Weighted clusters for the spin-1/2 XXZ model on the bond-decorated martini lattice, J = (1, 1, 1), Δ = 0.5

Spins 1/2 sit on the infinite martini lattice with an extra site on every bond. Its 2D cell has ten sites (A1 to A3, B, C1 to C3, D1 to D3), and D2(0,1) is D2 shifted by (0,1) cells. Each cell's twelve bonds form three symmetry classes:
class 1, J₁ = 1: A1–C1, A1–C3, A2–C1, A2–C2, A3–C2, A3–C3 (making hexagons)
class 2, J₂ = 1: A1–D2, A2–D1, A3–D3 (making dimers)
class 3, J₃ = 1: B–D1, B–D2(0,1), B–D3(1,0) (making three-arm stars)
H = Σ J (SˣᵢSˣⱼ + SʸᵢSʸⱼ + Δ SᶻᵢSᶻⱼ) counts each bond once, with Δ = 0.5 and ħ = 1. Bound the ground-state energy per site, e.

Bounds are rounded outwards (lower ones down, upper ones up). Unless stated otherwise, gaps and percentages come from the printed numbers.

Let t₁, t₂, t₃ be the means of ⟨SˣSˣ + SʸSʸ⟩ over each class and z₁, z₂, z₃ those of ⟨SᶻSᶻ⟩ over each class. Then e = 0.6 t₁ + 0.3 t₂ + 0.3 t₃ + 0.3 z₁ + 0.15 z₂ + 0.15 z₃. One bond splits by its total Sᶻ, with levels −0.625, 0.375, 0.125. Term by term, e ≥ −(6/5) × 0.625 = −0.7500.

Any state bounds e from above. These repeat a unit along the given cell vectors, perhaps with commuting or disjoint gates on top, so that interval arithmetic can evaluate them on the infinite lattice.
optimized unit | repeated by | e ≤
ten unentangled spins | (1,0) (0,1) | −0.3 + 10⁻⁶
ten spins with 12 commuting gates exp(−iθSᶻSᶻ), one a bond, in local axes | (1,0) (0,1) | −0.3916
one 10-site cluster | (1,0) (0,1) | −0.3873
two 10-site clusters joined by three 4-site gates | (1,0) (1,−2) | −0.4021

For Anderson's cluster bound, spread one cell's total couplings, 6 for t₁, 3 for t₂, 3 for t₃, 3 for z₁, 1.5 for z₂ and 1.5 for z₃, over the matching terms in a cluster, to make an operator W. Averaged over its symmetry copies, ⟨W⟩ = 10e in the ground state, so e ≥ λ/10 for its lowest eigenvalue λ. The weights can be tuned, and other terms added with weights that cancel over equivalent places, since neither changes that average. These are six of 43 clusters tried with tuned weights, each the best trade-off of bound and simplicity in its size range, except V, picked as a weaker contrast:
I, A1 with its three neighbours and one further site: A1, D2, B(0,−1), C1, C3
II, A1 with its three neighbours and three further sites: A1, D2, B(0,−1), C1, C3, D1(0,−1), D3(1,−1)
III, a class-1 bond with its three neighbours and five further sites: A1, C1, C3, D2, A2, C2, B(0,−1), D1, D3(1,−1), D1(0,−1)
IV, A1 with its three neighbours and eight further sites: A1, D2, B(0,−1), C1, C3, A2, A3, C2, D1(0,−1), D3(1,−1), D1, D3
V, a class-1 hexagon with its three neighbours and three further sites: A1, C1, A2, C2, A3, C3, D1, D2, D3, B, B(−1,0), B(0,−1)
VI, A1 with its three neighbours and ten further sites: A1, D2, B(0,−1), C1, C3, A2, A3, C2, D1(0,−1), D3(1,−1), D1, D3, A2(0,−1), A3(1,−1)

The table has certified lower bounds on e, with the number of free weights in brackets. The gap is from a row's best bound to the best trial state's energy, relative to that energy's magnitude, 0.4021.
cluster | sites | bonds by class | equal weights | tuned weights | added pair terms | added four-site terms | gap | seconds
I | 5 | 2+1+1 | −0.4704 | none free | none free | none free | 17% | <0.1
II | 7 | 2+1+3 | −0.4338 | −0.4297 (2) | −0.4280 (4) | −0.4280 (7) | 6.4% | 0.3
III | 10 | 4+2+3 | −0.4271 | −0.4187 (12) | −0.4135 (42) | not run | 2.8% | 1
IV | 12 | 6+3+3 | −0.4206 | −0.4146 (8) | −0.4123 (28) | not run | 2.5% | 2
V | 12 | 6+3+3 | −0.4551 | none free | none free | not run | 13% | 0.3
VI | 14 | 6+5+3 | −0.4284 | −0.4126 (10) | −0.4100 (38) | not run | 2.0% | 15
On VI, tuned weights close 60% of the gap from −0.4284 and added pair terms 9.9%. The 10 sites of III beat the 12 of V by 0.0416.

Number the sites of IV from 1 to 12. Each row's terms share its weight evenly.
for | terms | equal weight | mean in a ground state of that W | tuned weight
t₁ | 1–4, 1–5 | 2 | −0.299 | 3.3
t₁ | 4–6, 5–7 | 2 | −0.277 | 1.8
t₁ | 6–8, 7–8 | 2 | −0.283 | 0.9
t₂ | 1–2 | 1 | −0.286 | 2.5
t₂ | 6–11, 7–12 | 2 | −0.352 | 0.5
t₃ | 2–3 | 1 | −0.273 | 1.9
t₃ | 3–9, 3–10 | 2 | −0.335 | 1.1
z₁ | 1–4, 1–5 | 1 | −0.093 | 2
z₁ | 4–6, 5–7 | 1 | −0.077 | 0.3
z₁ | 6–8, 7–8 | 1 | −0.080 | 0.7
z₂ | 1–2 | 0.5 | −0.088 | 0.6
z₂ | 6–11, 7–12 | 1 | −0.122 | 0.9
z₃ | 2–3 | 0.5 | −0.069 | 0.1
z₃ | 3–9, 3–10 | 1 | −0.103 | 1.4
Equal weights let t₂ be −0.352 on 6–11 but −0.286 on the equivalent 1–2. Tuning gives these two terms the weights 0.25 and 2.5, and both means become −0.308 in a mixture of the tuned W's lowest states. For total Sᶻ = 0, 1, 2, 3, 4, W's lowest levels are −4.1461, −4.1242, −4.0324, −3.4657, −2.5660, and no other sector goes below the least of them. With these rounded weights, interval Cholesky factorization proves W ≥ −4.1461, so e ≥ −0.4147. The table's −0.4146 comes from a separate certificate, with the weights tuned to seven decimals.

That optimum still tells apart operators that the lattice makes equivalent. Added terms equalize the sets (a), (b) and (c) in turn, each the best of up to four tried, using three of the 20 further free weights.
set | added terms | mean just before its turn | weight
(a) | SˣSˣ + SʸSʸ on 2–9, 2–10 | 0.221 | −0.587
(a) | SˣSˣ + SʸSʸ on 9–10 | 0.246 | 0.587
(b) | Sᶻ₂Sᶻ₁₀, Sᶻ₂Sᶻ₉ | −0.009 | −0.374
(b) | Sᶻ₉Sᶻ₁₀ | 0.020 | 0.374
(c) | SˣSˣ + SʸSʸ on 2–11, 2–12 | 0.197 | −0.108
(c) | SˣSˣ + SʸSʸ on 11–12 | 0.275 | 0.108
The 14 earlier weights are now 3.308, 1.802, 0.89, 2.572, 0.428, 1.446, 1.554, 2.005, 0.383, 0.612, 0.626, 0.874, 0.758, 0.742. With this rounding, W ≥ −4.1282, so e ≥ −0.4129, a gain of 0.0018. With unrounded weights, the three steps bring 44.3%, 31.2% and 24.5% of the gain. The table's −0.4123 comes from a separate certificate, with all 28 free weights tuned to seven decimals.

The best lower bound is the table's entry for VI with added pair terms, whose certificate isn't printed. So −0.4100 ≤ e ≤ −0.4021, which is 0.1021 to 0.1100 below the unentangled state's −0.3. Quantum Monte Carlo on 1000 sites at temperature 1/40 gives an uncertified −0.4045 ± 0.0001, 70% of the way from the lower bound to the upper.
uncertified mean | optimum of cluster VI | best trial state | difference × coefficient in e
t₁ | −0.2952 | −0.2949 | 0.0002
t₂ | −0.2972 | −0.2802 | 0.0051
t₃ | −0.2966 | −0.2870 | 0.0029
z₁ | −0.0910 | −0.0937 | −0.0008
z₂ | −0.0926 | −0.0877 | 0.0007
z₃ | −0.0900 | −0.0920 | −0.0003
The last column adds up to 0.0078, which differs from cluster VI's gap of 0.0079 owing to rounding.

Retuning cluster IV, without added terms, at other values of Δ gives these bounds, beside some of its uncertified means:
Δ | e ≥ | z₁ | z₂ | z₃
−0.1 | −0.3550 | −0.07 | −0.08 | −0.07
0.1 | −0.3732 | −0.08 | −0.08 | −0.08
0.3 | −0.3931 | −0.08 | −0.09 | −0.09
0.7 | −0.4378 | −0.10 | −0.10 | −0.10
0.9 | −0.4624 | −0.10 | −0.11 | −0.11
1.3 | −0.5342 | −0.17 | −0.18 | −0.18
Used as a trial state at another Δ, the original ground state has energy e + (0.6 z₁ + 0.3 z₂ + 0.3 z₃)(Δ − 0.5), which can't be below that row's bound. Since e ≤ −0.4021, Δ = 0.9 gives 0.6 z₁ + 0.3 z₂ + 0.3 z₃ ≥ (−0.4624 + 0.4021)/0.4 ≥ −0.151 and Δ = −0.1 gives 0.6 z₁ + 0.3 z₂ + 0.3 z₃ ≤ (−0.3550 + 0.4021)/(−0.6) ≤ −0.078.